A spin glass with local fields on the diamond lattice, repeating every 24 sites

The infinite diamond lattice has sites (0,0,0), (1,1,1), repeated with periods (2,2,0), (2,0,2) and (0,2,2), with metric R² = x² + y² + z². Spins σ = ±1 have H = −Σ J σσ′ − Σ η σ, with bonds on the pairs at R² = 3. The couplings have periods (6,6,0), (4,0,4) and (0,4,4). A cell's sites are a (0,0,0), b (2,2,0), c (4,4,0), d (1,1,1), e (3,3,1), f (5,5,1), g (2,0,2), h (0,2,2), i (4,2,2), j (2,4,2), k (6,4,2), l (4,6,2), m (3,1,3), n (1,3,3), o (5,3,3), p (3,5,3), q (7,5,3), r (5,7,3), s (2,2,4), t (4,4,4), u (6,6,4), v (3,3,5), w (5,5,5), x (7,7,5). Two letters name a bond, which may cross into the next cell. Unless listed, J = 1 and η = 0.

Sample 1: J = −1 on ad, af, an, jn, jp, sx; η = −1 on v, x; η = 1 on d, o; η = −2 on c; η = 2 on j.
Sample 2: J = −1 on am, be, ce, gm, hr, im, io, ns; η = −1 on d, k, t, u, v; η = 1 on a, n; η = −2 on h, l, q, x; η = 2 on e, o, r.
Sample 3: J = −1 on bd, cq, jw, lr, ms, ot, tv, ux; η = −1 on l, o; η = 1 on g, p, r; η = −2 on a, i, n.
Sample 4: J = −1 on af, ei, ej, gq, hv, io, jw, lp, ot, sx; η = −1 on h, l, o, p, u; η = 1 on g, q, r, x; η = −2 on b, c, i, w; η = 2 on a, e, t.

Bound each sample's ground-state energy per cell, E₀, over all configurations of the infinite lattice.

Per cell, E = −S + 2W, where S is the sum of the strengths |J| and |η|, and W is that sum over the broken (positive) terms. A loop with a negative product of J, or a path [a…b] with a negative product of J and its two end fields, must break one of these terms. If such loops and paths are weighted so that those through each term add to at most its strength, their total weight is at most W. Those tried here repeat no letter, paths have at most 6 terms, and loops must close in the infinite lattice.

Sample 1 has S = 56. Its shortest candidates have 4 terms ([cej], [dgv], [dhv], [okx], [otv], [vsx]), and the best weights give W ≥ 3. Breaking ce, ko, v in every cell (a single letter is a field) would pay for these, but gives [crhd] no break. Allowing up to 5, 6 terms (22, 72 candidates) gives 4, 6.
The certificate puts weight 1 on [cej], [dgv], [cfko], [jwux], adboim, hrlxsv. So E₀ ≥ −56 + 2·6 = −44.
Setting σ = +1 only on a, j breaks am, ej, jw, sx, d, o, so W = 6 and E₀ = −44. The shortest loops and paths proved 50% of W.

Sample 2 has S = 69. Its shortest candidates have 3 terms ([ad], [hn], [ko], [lr], [ot], [ru]), and the best weights give W ≥ 6. Breaking ad, hn, ko, lr, ot, ru in every cell would pay for these, but gives [afl] no break. Allowing up to 4, 5, 6 terms (27, 92, 310 candidates) gives 7, 10, 12.
The certificate puts weight 1 on [ko], [ot], [hrl], [qcr], [rux], [afce], [ejpl], [hnsv], [njwu], adboim, beiwtp, [dgmsx]. So E₀ ≥ −69 + 2·12 = −45.
Setting σ = +1 only on e, m, r, s breaks cr, ei, ej, io, lr, ru, sv, sx, a, n, o, so W = 12 and E₀ = −45. The shortest loops and paths proved 50% of W. A ground state can break terms with spare strength only at zero density, and here these are an, dh, fk, fl, gq, gv, hv, kq, kx, lx, qu, tv, q.

Sample 3 has S = 59. Its shortest candidate has 3 terms ([lp]), and the best weights give W ≥ 1. Breaking lp in every cell would pay for it, but gives [adg] no break. Allowing up to 4, 5, 6, 8, 10 terms (8, 38, 126, 158, 434 candidates) gives 3, 11/2, 19/2, 89/9, 10.
The certificate puts weight 1/2 on [lp], [adg], [gmi], [nhr], [obp], [adbo], [iwjn], [iecr], [imsn], [lrhn], aflxsm, afcqgm, cfkxur, eiotpj, fkqurl, iokxuw, jnsvtp, kotwuq, bdhvtwje, becqgvsxlp. So E₀ ≥ −59 + 2·10 = −39.
Setting σ = +1 only on q, r, t, u, w breaks bd, cr, gq, hr, iw, kq, ms, pt, g, p, so W = 10 and E₀ = −39. The shortest loops and paths proved 10% of W. Strength is spare on an, dg, dh, gv, hv, a.

Sample 4 has S = 71. Its shortest candidates have 3 terms ([be], [ce], [cq], [cr], [gq], [hr], [io], [lp], [lr], [lx], [pt], [qu], [ru], [tw], [ux]), and the best weights give W ≥ 8. Breaking be, ce, io, tw, p, q, r, x in every cell would pay for these, but gives [anh] no break. Allowing up to 4, 5, 6 terms (43, 166, 388 candidates) gives 23/2, 23/2, 14.
The certificate puts weight 1 on [be], [io], [lr], [pt], [tw], [ux], [anh], [ejw], [gmi], [cfkq], adhvsm, bokxlp, ceiwur, [bdgqc]. So E₀ ≥ −71 + 2·14 = −43.
Setting σ = +1 only on a, d, g, j, m, n, p, s, t, v breaks bd, bp, dh, ei, hn, im, io, tw, e, p, q, r, x, so W = 14 and E₀ = −43. The shortest loops and paths proved 57% of W. Strength is spare on af, fl, gv, hr, jn, jp, ns, ot, qu, sx, tv, a.

All this took 2 s.